Weighted clusters for the spin-1/2 XY model on a planar tiling (3¹²; 3².4.3².4; 3².4²; 4³), J = (0.5, 1, 0.2, 0.2), Δ = 0

Spins 1/2 sit on an infinite planar tiling with the polygons (3¹²; 3².4.3².4; 3².4²; 4³) around its vertices. Its 2D cell has twelve sites (A, B1 to B3, C1 to C6, D1, D2), and B1(−1,1) is B1 shifted by (−1,1) cells. Each cell's 30 bonds form four symmetry classes:
class 1, J₁ = 0.5: A–B1, A–B1(−1,1), A–B2, A–B2(0,1), A–B3, A–B3(−1,0) (making a connected net)
class 2, J₂ = 1: B1–C1, B1–C2, B1–C5, B1–C6(0,−1), B2–C2, B2–C3(0,−1), B2–C4(−1,0), B2–C5(−1,0), B3–C1, B3–C3, B3–C4, B3–C6 (making a connected net)
class 3, J₃ = 0.2: C1–D1, C2–D2(0,−1), C3–D2, C4–D1, C5–D1, C6–D2 (making three-arm stars)
class 4, J₄ = 0.2: A–C1, A–C2, A–C3, A–C4(−1,0), A–C5(−1,1), A–C6(−1,0) (making six-arm stars)
H = Σ J (SˣᵢSˣⱼ + SʸᵢSʸⱼ + Δ SᶻᵢSᶻⱼ) counts each bond once, with Δ = 0 and ħ = 1. Bound the ground-state energy per site, e.

Bounds are rounded outwards (lower ones down, upper ones up). Unless stated otherwise, gaps and percentages come from the printed numbers.

Let t₁, t₂, t₃, t₄ be the means of ⟨SˣSˣ + SʸSʸ⟩ over each class and z₁, z₂, z₃, z₄ those of ⟨SᶻSᶻ⟩ over each class. Then e = 0.25 t₁ + t₂ + 0.1 t₃ + 0.1 t₄. One bond splits by its total Sᶻ, with levels −0.25, 0.25, 0 in class 1; −0.5, 0.5, 0 in class 2; −0.1, 0.1, 0 in classes 3 and 4. Term by term, e ≥ −(1/2) × 0.25 − 0.5 − 0.1 = −0.7250.

Any state bounds e from above. These repeat a unit along the given cell vectors, perhaps with commuting or disjoint gates on top, so that interval arithmetic can evaluate them on the infinite lattice.
optimized unit | repeated by | e ≤
twelve unentangled spins | (1,0) (0,1) | −0.3125 + 10⁻⁶
twelve spins with 30 commuting gates exp(−iθSᶻSᶻ), one a bond, in local axes | (1,0) (0,1) | −0.3400
one 12-site cluster | (1,0) (0,1) | −0.3342
one 12-site cluster joined by two 4-site gates | (1,0) (0,1) | −0.3415

For Anderson's cluster bound, spread one cell's total couplings, 3 for t₁, 12 for t₂, 1.2 for t₃, 1.2 for t₄, 0 for z₁, 0 for z₂, 0 for z₃ and 0 for z₄, over the matching terms in a cluster, to make an operator W. Averaged over its symmetry copies, ⟨W⟩ = 12e in the ground state, so e ≥ λ/12 for its lowest eigenvalue λ. The weights can be tuned, and other terms added with weights that cancel over equivalent places, since neither changes that average. These are six of 49 clusters tried with tuned weights, each the best trade-off of bound and simplicity in its size range, except IV, picked as a weaker contrast:
I, a triangle with three of its 14 neighbours: A, B3, C1, C3, D1, C4
II, a square with four of its seven neighbours: B1, C1, D1, C5, A, A(1,−1), C2, C6(0,−1)
III, a square with six of its seven neighbours: B1, C1, D1, C5, A, A(1,−1), B3, B2(1,0), C2, C6(0,−1)
IV, D1 with its three neighbours and six further sites: D1, C1, C4, C5, B1, B3, B2(1,0), A, A(1,0), A(1,−1)
V, a square with six of its seven neighbours and two further sites: B1, C1, D1, C5, A, A(1,−1), B3, B2(1,0), C2, C6(0,−1), B2, B3(0,−1)
VI, C1 with its four neighbours and nine further sites: C1, D1, A, B1, B3, C4, C5, B2(1,0), A(1,0), A(1,−1), C2, C3, C6, C6(0,−1)

The table has certified lower bounds on e, with the number of free weights in brackets. The gap is from a row's best bound to the best trial state's energy, relative to that energy's magnitude, 0.3415.
cluster | sites | bonds by class | equal weights | tuned weights | added pair terms | added four-site terms | gap | seconds
I | 6 | 1+3+2+2 | −0.3854 | −0.3847 (8) | none free | −0.3846 (14) | 13% | 0.2
II | 8 | 2+4+2+4 | −0.3661 | −0.3651 (4) | −0.3649 (8) | −0.3649 (88) | 6.9% | 0.8
III | 10 | 4+6+2+4 | −0.3789 | −0.3591 (8) | −0.3579 (16) | not run | 4.8% | 1
IV | 10 | 6+6+3+3 | −0.3788 | none free | none free | none free | 11% | 0.2
V | 12 | 6+8+2+4 | −0.3889 | −0.3568 (12) | −0.3550 (32) | not run | 4.0% | 4
VI | 14 | 6+10+3+7 | −0.3595 | −0.3536 (20) | −0.3512 (58) | not run | 2.8% | 20
On VI, tuned weights close 33% of the gap from −0.3595 and added pair terms 13%. The 8 sites of II beat the 10 of IV by 0.0139.

Number the sites of III from 1 to 10. Each row's terms share its weight evenly.
for | terms | equal weight | mean in a ground state of that W | tuned weight
t₁ | 1–5, 1–6 | 1.5 | −0.247 | 3.5
t₁ | 5–7, 6–8 | 1.5 | −0.301 | −0.5
t₂ | 1–2, 1–4 | 4 | −0.247 | 7.7
t₂ | 1–9, 1–10 | 4 | −0.311 | 3.2
t₂ | 2–7, 4–8 | 4 | −0.368 | 1.1
t₃ | 2–3, 3–4 | 1.2 | −0.257 | 1.2
t₄ | 2–5, 4–6 | 0.6 | 0.235 | −0.4
t₄ | 5–9, 6–10 | 0.6 | 0.247 | 1.6
z₁ | 1–5, 1–6 | 0 | −0.021 | −0.4
z₁ | 5–7, 6–8 | 0 | −0.081 | 0.4
z₂ | 1–2, 1–4 | 0 | −0.038 | −2
z₂ | 1–9, 1–10 | 0 | −0.065 | 1.8
z₂ | 2–7, 4–8 | 0 | −0.130 | 0.2
z₃ | 2–3, 3–4 | 0 | −0.040 | 0
z₄ | 2–5, 4–6 | 0 | 0.007 | −1
z₄ | 5–9, 6–10 | 0 | −0.012 | 1
Equal weights let t₂ be −0.368 on 2–7 but −0.247 on the equivalent 1–2. Tuning gives these two terms the weights 0.55 and 3.9, and both means become −0.289 in a mixture of the tuned W's lowest states. For total Sᶻ = 0, 1, 2, 3, 4, W's lowest levels are −4.3090, −4.2745, −4.0850, −3.6801, −2.8608, and no other sector goes below the least of them. With these rounded weights, interval Cholesky factorization proves W ≥ −4.3090, so e ≥ −0.3591.

That optimum still tells apart operators that the lattice makes equivalent. Added terms equalize the sets (a) and (b) in turn, each the best of up to four tried, using two of the eight further free weights.
set | added terms | mean just before its turn | weight
(a) | SˣSˣ + SʸSʸ on 1–3 | 0.247 | −0.6
(a) | SˣSˣ + SʸSʸ on 3–7, 3–8 | 0.276 | 0.6
(b) | Sᶻ₁Sᶻ₇, Sᶻ₁Sᶻ₈ | 0.001 | 0.3
(b) | Sᶻ₇Sᶻ₈ | −0.057 | −0.3
The 16 earlier weights are now 3.2, −0.2, 6, 3.7, 2.3, 1.2, −0.7, 1.9, 0, 0, −0.1, 1.5, −1.4, 0, −1.3, 1.3. With this rounding, W ≥ −4.2976, so e ≥ −0.3582, a gain of 0.0009. With unrounded weights, the two steps bring 42% and 58% of the gain. The table's −0.3579 comes from a separate certificate, with all 16 free weights tuned to seven decimals.

The best lower bound is the table's entry for VI with added pair terms, whose certificate isn't printed. So −0.3512 ≤ e ≤ −0.3415, which is 0.0290 to 0.0387 below the unentangled state's −0.3125.
uncertified mean | optimum of cluster VI | best trial state | difference × coefficient in e
t₁ | −0.2607 | −0.2389 | 0.0055
t₂ | −0.2831 | −0.2792 | 0.0039
t₃ | −0.2764 | −0.2616 | 0.0015
t₄ | 0.2481 | 0.2350 | −0.0013
z₁ | −0.0255 | −0.0131 | 0.0000
z₂ | −0.0462 | −0.0458 | 0.0000
z₃ | −0.0345 | −0.0220 | 0.0000
z₄ | −0.0029 | 0.0032 | 0.0000
The last column adds up to 0.0096, which differs from cluster VI's gap of 0.0097 owing to rounding.

Retuning cluster V, without added terms, at other values of Δ gives these bounds, beside some of its uncertified means:
Δ | e ≥ | z₁ | z₂ | z₃ | z₄
−0.6 | −0.3258 | −0.02 | −0.03 | −0.03 | 0.004
−0.4 | −0.3349 | −0.03 | −0.04 | −0.04 | −0.0004
−0.2 | −0.3453 | −0.03 | −0.04 | −0.04 | −0.003
0.2 | −0.3692 | −0.03 | −0.05 | −0.05 | −0.01
0.4 | −0.3828 | −0.03 | −0.06 | −0.06 | −0.01
0.8 | −0.4143 | −0.03 | −0.08 | −0.09 | 0.001
Used as a trial state at another Δ, the original ground state has energy e + (0.25 z₁ + z₂ + 0.1 z₃ + 0.1 z₄)(Δ), which can't be below that row's bound. Since e ≤ −0.3415, Δ = 0.8 gives 0.25 z₁ + z₂ + 0.1 z₃ + 0.1 z₄ ≥ (−0.4143 + 0.3415)/0.8 ≥ −0.091 and Δ = −0.6 gives 0.25 z₁ + z₂ + 0.1 z₃ + 0.1 z₄ ≤ (−0.3258 + 0.3415)/(−0.6) ≤ −0.026.